The first gap of a non-separable three-dimensional optical lattice, without searching the zone

An atom in the infinite continuum has H = −(∂x² + 1.5∂y² + 0.75∂z²) + V, of period 2π in each coordinate, with

V = −2.5 C₁ − 3 C₂ − 1.5 C₃ + 0.8 C₄ − 0.8 C₅
C₁ = cos x
C₂ = cos y
C₃ = cos z
C₄ = cos x cos 2y
C₅ = cos x cos y cos z

All quantities are dimensionless, and Eₙ(k) is the nth Bloch level. Bound Δ = min E₂(k) − max E₁(k).

Bounds are rounded outwards (lower ones down, upper ones up). Percentages and bounds on Δ come from the printed numbers.

First compare with separable potentials. For factors in [−1, 1], a product falls short of 1 by at most the sum of their shortfalls, and is at most the mean of their squares. Both bounds are exact at the origin:

−1 + cos x + cos 2y ≤ C₄ ≤ 1/2 + (1/4) cos 2x + (1/4) cos 4y
−2 + cos x + cos y + cos z ≤ C₅ ≤ 1/2 + (1/6) cos 2x + (1/6) cos 2y + (1/6) cos 2z
V ≥ V₋ = −1.2 − 1.7 cos x − (2/15) cos 2x − 3 cos y + (2/3) cos 2y − 1.5 cos z − (2/15) cos 2z
V ≤ V₊ = 2 − 3.3 cos x + 0.2 cos 2x − 3.8 cos y + 0.2 cos 4y − 2.3 cos z

Their bands are sums of one-dimensional bands, whose edges are periodic or antiperiodic levels. Leaving out the constants:

axis | V₋: band 1 starts above | V₋: band 2 starts above | V₊: band 1 ends below
x | −0.891 | 0.665 | −1.998
y | −1.422 | 0.605 | −2.206
z | −0.848 | 0.482 | −1.420

So E₁ ≤ 2 − 1.998 − 2.206 − 1.42 = −3.624 and, exciting along z, E₂ ≥ −1.2 − 0.891 − 1.422 + 0.482 = −3.031. That proves Δ ≥ 0.593.

Next put walls at x, y, z = ±π. Every Bloch state is allowed by free (Neumann) walls, and every state within hard (Dirichlet) walls obeys any Bloch condition. So at all k, E₂ is at least the second free level N₂, and E₁ at most the first hard level D₁. The box's states separate by parity. Term by term V ≥ −(2.5×1 + 3×1 + 1.5×1 + 0.8×1 + 0.8×1) = −8.6, and subdividing the cell proves V ≥ v = −7.01.

The factor cosⁿ(x/2) vanishes on the walls, and has ⟨−∂x²⟩ = n²/(8n − 4) and ⟨cos hx⟩ = n!²/[(n − h)!(n + h)!]. The product with n = 4, 3 and 4 has kinetic energy 4/7 + 27/40 + 3/7, and ⟨C₁⟩ = 4/5, ⟨C₂⟩ = 3/4, ⟨C₃⟩ = 4/5, ⟨C₄⟩ = 6/25 and ⟨C₅⟩ = 12/25. So D₁ ≤ −3.967, which with the bound from V₋ gives Δ ≥ 0.936.

N₂ is the least of the second all-even free level and the other parities' lowest ones.

In large bases of sines and cosines, Ritz's method and a Schur complement, with V ≥ −7.01 on the omitted functions, give:

walls | first function | its energy | lowest level | second level
free | 1 | 0 | [−4.023, −4.022] | [−1.488, −1.487]
free | sin(z/2) | 0.9375 | [−2.55609, −2.55608] | –
free | sin(y/2) | 1.875 | [−1.731, −1.730] | –
free | sin(x/2) | 1.5 | [−2.006, −2.005] | –
free | sin(y/2) sin(z/2) | 2.8125 | [−0.421, −0.420] | –
free | sin(x/2) sin(z/2) | 2.4375 | [−0.683, −0.682] | –
free | sin(x/2) sin(y/2) | 3.375 | [0.391, 0.392] | –
free | sin(x/2) sin(y/2) sin(z/2) | 4.4125 | [1.659, 1.660] | –
hard | cos(x/2) cos(y/2) cos(z/2) | −2.7875 | [−4.01222, −4.01221] | –

So N₂ ≥ −2.55609, from the sin(z/2) level, D₁ ≤ −4.01221, and Δ ≥ 1.45612. Conversely, E₂ ≤ −2.55608 at k = (0, 0, 1/2) and E₁ ≥ −4.01222 at (1/2, 1/2, 1/2), so Δ ≤ 1.45614. Reflected in the walls, a box's states are Bloch states, and here the walls lose nothing within the precision. Smaller bases, with at least one function for each level, fall short of that upper bound on Δ as follows.

kinetic energy up to | free functions | N₂ ≥ | D₁ ≤ | Δ ≥ | relative shortfall | time
1 | 11 | −6.66 | −2.78 | −3.88 | 366% | 63 ms
2.5 | 31 | −5.78 | −3.06 | −2.72 | 287% | 0.1 s
5 | 70 | −3.59 | −3.84 | 0.25 | 83% | 44 ms
10 | 176 | −2.566 | −4.008 | 1.442 | 0.97% | 51 ms
20 | 451 | −2.55610 | −4.01205 | 1.45595 | 0.013% | 95 ms
40 | 1194 | −2.55609 | −4.01221 | 1.45612 | 0.0014% | 0.3 s

Moving one pair of walls to 0 and 2π gives N₂ ≥ −4.021 and D₁ ≤ −1.995 for x; N₂ ≥ −4.016 and D₁ ≤ −1.726 for y; N₂ ≥ −4.022 and D₁ ≤ −2.543 for z. Each of these fails to separate the bands.